Lowest energy at 1 flux quantum per cell in a hexagonal lattice with plane group p3m1

A spinless charge in the infinite plane has H = (−i∇ − A)² + V, with

V = 0.05 C₁
C₁ = sin x − sin y − sin(x − y)

The coordinates are the phases bᵢ·r of the cell's reciprocal basis, so ∇² = ∂x² + ∂x∂y + ∂y², with energies in units of ħ²b₁²/2m. Reciprocal vectors G = (h, j) have integer entries, and |G|² = h² + hj + j². Lengths are in units of 1/b₁. The field B = curl A is uniform, and B times the cell's area is 2π × 1. Bound the bottom E₀ of the spectrum.

Bounds are rounded outwards (lower ones down, upper ones up) unless marked ≈, and the factors exp(−X/2) and √(1 − exp(−X)) below are rounded up. Percentages come from the printed numbers.

The cell's area is 4π²/√0.75, so B ≈ 0.13783222, and without V the Landau levels are (2n + 1)B. Term by term V ≥ −(0.05×3) = −0.15, and subdividing the cell proves V ≥ v = −0.13. Hence E₀ ≥ B + v ≥ 0.0078. By the diamagnetic inequality, E₀ is also at least its value with no field, which plane waves put above −0.0038. To mix the two, let K = (−i∇ − A)² ≥ B and write H = 0.8K + (0.2K + V). The bracket is at least the bottom of −0.2∇² + V, which plane waves put above −0.0186. So E₀ ≥ 0.8B − 0.0186 ≥ 0.0916, better than either.

Let P project on the lowest Landau level. It turns a wave exp(iG·r) into exp(−X/2) times a unitary, with X = |G|²/2B. These are the waves of V and V²:

wave | G² | sum of coefficients' sizes ≤ | X | exp(−X/2) ≤
C₁ | 1 | 3 | 3.628 | 0.164
C₂ = cos x + cos y + cos(x − y) | 1 | 3 | 3.628 | 0.164
C₃ = cos(2x − y) + cos(x − 2y) + cos(x + y) | 3 | 3 | 10.9 | 0.005
C₄ = cos 2x + cos 2y + cos(2x − 2y) | 4 | 3 | 14.5 | 0.001

So ‖PVP‖ ≤ 0.15×0.164 = 0.0246. Each wave leaks out of the level with amplitude √(1 − exp(−X)), so the squared coupling to higher levels is at most (0.15×0.987)² ≤ 0.02192. It's also at most ‖PV²P‖, and
V² = 0.00375 − 0.0025 C₂ + 0.0025 C₃ − 0.00125 C₄
makes that at most 0.00375 + 0.0075×0.164 + 0.0075×0.005 + 0.00375×0.001 ≤ 0.00503. The two blocks of H are at least B − 0.0246 ≥ 0.11323 and 3B + v ≥ 0.28349. The 2×2 matrix with that diagonal and squared coupling 0.00503 gives E₀ ≥ 0.0875, which is no improvement. From above, the level's Gaussian state damps each wave by exp(−X). Centred at (4/3, 2/3)π, where C₁ ≈ −2.60, it gives E₀ ≤ 0.1344.

The unitaries for (1, 0) and (0, 1) commute up to exp(±2πi × 1), so they reduce to plain phases exp(iθ₁) and exp(iθ₂). Now let P keep N levels. At each θ, Ritz's method gives an upper bound. Any E < (2N + 1)B + v is a lower one if no eigenvalue falls below it on subtracting [PV²P − (PVP)²]/[(2N + 1)B + v − E] (Schur). The best state's energy is stationary in θ, so a grid of half-spacing δ misses it by at most ½Σ|V(G)|(|h| + |j|)²δ² ≈ 0.150δ², an allowance that the lower bounds include.

N | (2N + 1)B + v | E₀ ≥ | E₀ ≤ | width/(B − E₀) | allowance for θ | time
1 | 0.28 | 0.1019 | 0.1167 | 63% | 5.6×10⁻⁵ | 0.8 s
2 | 0.56 | 0.1106 | 0.1167 | 26% | 5.6×10⁻⁵ | 0.6 s
4 | 1.11 | 0.1136 | 0.1152 | 6.8% | 6.3×10⁻⁶ | 0.7 s
8 | 2.21 | 0.114272 | 0.114310 | 0.16% | 6.3×10⁻⁶ | 0.7 s
32 | 8.83 | 0.1142779 | 0.1142843 | 0.027% | 6.3×10⁻⁶ | 1.1 s

So 0.1142779 ≤ E₀ ≤ 0.1142843, and the lattice lowers the energy by between 0.0235479 and 0.0235544. The lowest level's upper bound alone finds 90% of the proved 0.0235479. At other fields:

flux quanta | B | E₀ | B − E₀
0 | 0 | [−0.0038, −0.0037] | [0.0037, 0.0038]
1 | 0.13783222 | [0.1142779, 0.1142843] | [0.0235479, 0.0235544]
2 | 0.27566 | [0.2424, 0.2425] | [0.0331, 0.0333]